Bounds on ground-state correlations in the Kondo lattice model on the diamond lattice at n = 1

Spin-½ electrons move on an infinite three-dimensional lattice with sites A and B in each cell. Each site i also has a localized spin ½, labelled i′. Each cell's bonds, with the far end's cell offset in brackets, are A–B, B–A(1,0,0), B–A(0,1,0), B–A(0,0,1). Each site has four bonds.

  H = −Σ_bonds t T_ij + Σ_sites J_K S_i·S_i′,

with T_ij = Σ_σ (c†_iσ c_jσ + h.c.), q_i = n_i − 1 and S_i the spin at i. Here t = 1 and J_K = 1.5. There is n = 1 electron per site, and e is the ground-state energy per site. What can be proved about ⟨S(A000)·S(A000′)⟩ and ⟨q(A000)²⟩ and about other local means, in any ground state averaged over the translations and point symmetries of H? Sites are named by position, so B100 is site B of cell (1,0,0).

Bounds and proved ranges are rounded outwards (lower ends down, upper ends up). Percentages and ratios come from the printed numbers.

Averaging also over spin rotations and the particle–hole symmetry changes none of the means bounded here. The state's expectation values (moments) have the given density, and obey four more kinds of constraint. Minimizing and maximizing a mean over all symmetric moments that do so is a semidefinite program, whose dual certifies the range.

Positivity: ⟨O†O⟩ ≥ 0 for every O on one bond, and for all linear combinations of the following. Operators are taken from windows: those of radius 0 to 2, counted in bonds, around the sites A000 B000 hold 2, 8 and 26 sites. The largest supplies c_i; {b_i, S_i′ c_i}. That of radius 1 supplies S_i; {n_i, n_i², S_i S_i′}; c_i c_i; c†_i c_j; c_i c_j; q_i c_j; S_i c_j; c†_i c_j c_j; S_i S_j; q_i c_l. Here a pair i, j is a bond; l is two bonds from i; b_iσ = (2n_i,−σ − 1)c_iσ. Adjoints and all spin components are included, and an index may be primed. Positivity is also imposed for all O on the sites A000 B000 A001. These involve 804 moments and give e ≥ −2.077.

Energy: a ground state lies below every trial state. Uncorrelated sites, filled at random so as to minimize just the on-site terms, have energy −1.125. A Fermi sea among frozen local spins (hardly any net spin) gives e ≤ −1.851. Separate rods holding 5/8 of the bonds, in matrix-product states of bond dimension 50, give e ≤ −1.672. So the moments' energy is held below −1.851.

Stationarity: ⟨[H, O]⟩ = 0 for every number-conserving O. A search among O of low degree gave nine independent equations with no new moments, raising the bound to −2.076.

Stability: the state is a ground state of H − μN for some chemical potential μ, so ⟨O†[H − μN, O]⟩ ≥ 0. This is imposed for linear combinations of one-site operators from the window of radius 1. Particle–hole symmetry allows μ = 0, so they may add or remove particles. For Hermitian O it is the sum rule ⟨[O, [H, O]]⟩ ≥ 0:
  O = q(A000) gives 4⟨T(A000,B000)⟩ ≥ 0;
  O = Sᶻ(A000) gives −⟨S(A000)·S(A000′)⟩ + ⟨T(A000,B000)⟩ ≥ 0.

The table has the proved ranges as constraints are added, and then as some are weakened again.
constraints | ⟨S(A000)·S(A000′)⟩ | ⟨q(A000)²⟩ | seconds
single bonds and energy | −0.724 to 0.223 | 0.023 to 0.944 | 0.1
positivity and energy | −0.594 to 0.033 | 0.141 to 0.662 | 16
+ stationarity | −0.515 to 0.009 | 0.232 to 0.576 | 15
+ stability | −0.511 to −0.070 | 0.238 to 0.574 | 16
no energy ceiling | −0.524 to −0.061 | 0.224 to 0.629 | 16
no energy ceiling and no stability | −0.596 to 0.250 | 0.000 to 1.000 | 11
For ⟨S(A000)·S(A000′)⟩, stationarity narrows the range by 16%, and stability then narrows it by 16%. The ceiling adds little. Without it stability cuts 45% of the range. For ⟨q(A000)²⟩, stationarity narrows the range by 34%, and stability then narrows it by 2.3%. With no ceiling it is 1.2 times as wide, and there stability cuts 60% of the range.

With all constraints, and P_ij = c†_i↑ c†_i↓ c_j↓ c_j↑ + h.c., the proved ranges are these, beside uncertified values.
mean | bonds apart | proved range | best trial state
⟨q(A000)²⟩ | 0 | 0.238 to 0.574 | 0.465
⟨T(A000,B000)⟩ | 1 | 0.542 to 0.928 | 0.876
⟨S(A000)·S(A000′)⟩ | 0 | −0.511 to −0.070 | −0.067
⟨S(A000)·S(B000)⟩ | 1 | −0.183 to 0.036 | −0.090
⟨S(A000′)·S(B000′)⟩ | 1 | −0.367 to 0.245 | −0.250
⟨S(A000)·S(A001)⟩ | 2 | −0.122 to 0.153 | 0.018
⟨S(A000′)·S(A001′)⟩ | 2 | −0.247 to 0.250 | 0.250
⟨q(A000) q(B000)⟩ | 1 | −0.274 to 0.117 | −0.096
⟨q(A000) q(A001)⟩ | 2 | −0.119 to 0.225 | −0.001
⟨P(A000,B000)⟩ | 1 | −0.079 to 0.227 | 0.096

The sign of the spin correlation is antiferromagnetic for ⟨S(A000)·S(A000′)⟩, and left open for ⟨S(A000)·S(B000)⟩, ⟨S(A000′)·S(B000′)⟩, ⟨S(A000)·S(A001)⟩ and ⟨S(A000′)·S(A001′)⟩. The best trial state, which need not be stationary or stable, lies outside the range for ⟨S(A000)·S(A000′)⟩. The energy itself is known to 31% of the 0.726 gained over the uncorrelated sites: −2.076 ≤ e ≤ −1.851.